Two-mode Dicke model of 4 qubits with a direct dipole coupling

N = 4 qubits with Pauli matrices X, Y, Z couple to two untruncated modes through q = a + a†, q′ = b + b† and y = ΣXᵢ/√N. In units of a's quantum,
H = a†a + 4b†b + 0.5ΣZᵢ + 0.4qy + 0.2q′y + 0.1y².
Enclose the ground energy E over all spin sectors, and ⟨q²⟩.

Bounds and percentage ranges are rounded outwards (lower ends down, upper ends up), and product states' energies are rounded up. Gaps and percentage errors come from the printed numbers.

With |A|² = A†A, a†a = |a − a†|²/4 + q²/4 − 1/2, so the commuting coordinates x = (q, q′, y) have the potential xᵀKx/4, with K = [1, 0, 0.8; 0, 4, 0.4; 0.8, 0.4, 0.4]. The qubits' splitting is Δ = 1. If their total spin were an oscillator (Holstein–Primakoff), the squared frequencies would be the eigenvalues of diag(1, 4, 1)(K + diag(0, 0, 1)), so z³ − 18.4z² + 38.52z − 11.52 = 0 and z ≈ 0.360, 2.00, 16.0. The unrounded roots estimate E as (Σ√z − 6)/2 − 2 ≈ −1.9909194. A product state with ⟨X⟩ = 0, and each mode in its best Gaussian state, gives E ≤ −1.9000. Ritz's method on 16605 permutation-symmetric states about it gives E ≤ −1.9910, a gain of C ≈ 0.0910.

From below, subtract |A|²/4 for one operator A on each mode and each qubit, as if the ground state were a Gaussian in x.
For a: A = (a − a†) + 0.919q − 0.006q′ + 0.407y. Its commutator leaves (0.919 − 1)/2 = −0.0405.
For b: A = 2(b − b†) − 0.012q + 1.998q′ + 0.16y. Its commutator leaves (3.996 − 4)/2 = −0.002.
For a qubit: A = −icY + 0.987(X − y/√4) + (0.393q + 0.077q′ + 1.087y)/√4. Its own X has the weight 0.987 + (1.087 − 0.987)/4 = 1.012, so c = 1/1.012 ≈ 0.98814 makes the commutator supply 0.5Z. In the sum over the group, Σ(X − y/√N)² = N − y² and its cross terms cancel, so the group costs 4(c² + 0.987²)/4 ≤ 1.9506.
Let W's rows be the linear forms in x that end each A. What is left of K is
K + diag(0, 0, 0.987²) − WᵀW = [0.000846, −0.000771, 0.000696; −0.000771, 0.002031, −0.000937; 0.000696, −0.000937, 0.001351].
That is positive semidefinite, with the nonzero pivots 8.5e-4, 0.0013, 7.1e-4, so E ≥ −0.0405 − 0.002 − 1.9506 = −1.9931.

With more digits, and with parts of W left out:
restriction | lower bound | gap/C | time
no x in the modes' A (adiabatic) | −4.407 | 27 | 10 ms
W diagonal | −2.605 | 6.7 | 10 ms
no q or q′ in the qubits' A | −2.074 | 0.91 | 20 ms
no y in the modes' A | −2.079 | 0.97 | 20 ms
no restriction | −1.9921 | 0.012 | 20 ms
The oscillator estimate is too high by 0.088% to 1.3% of C.

Re-optimized squares give H + 0.05q² ≥ −1.9322 and H − 0.01q² ≥ −2.0054. Subtracting E ≤ −1.991 and dividing shows 1.176 ≤ ⟨q²⟩ ≤ 1.44 in the ground state, where a's vacuum has 1.

With one thing changed, and C taken afresh in each row:
change | product state's ⟨X⟩ | its energy | oscillator estimate | E | gap/C
mode–qubit couplings × 0.25 | 0 | −1.900000 | −1.912711 | [−1.911352, −1.911326] | 0.0023
× 0.5 | 0 | −1.900000 | −1.926190 | [−1.925454, −1.925375] | 0.0031
× 0.75 | 0 | −1.90000 | −1.95070 | [−1.95094, −1.95067] | 0.0053
× 1.5 | 0.582 | −1.943 | unstable | [−2.193, −2.165] | 0.13
× 2 | 0.911 | −2.733 | unstable | [−2.932, −2.793] | 2.3
each N × 4 | 0 | −7.90000 | −7.99092 | [−7.99122, −7.99095] | 0.0030
each N × 20 | 0 | −39.900000 | −39.990919 | [−39.990981, −39.990925] | 6.2e-4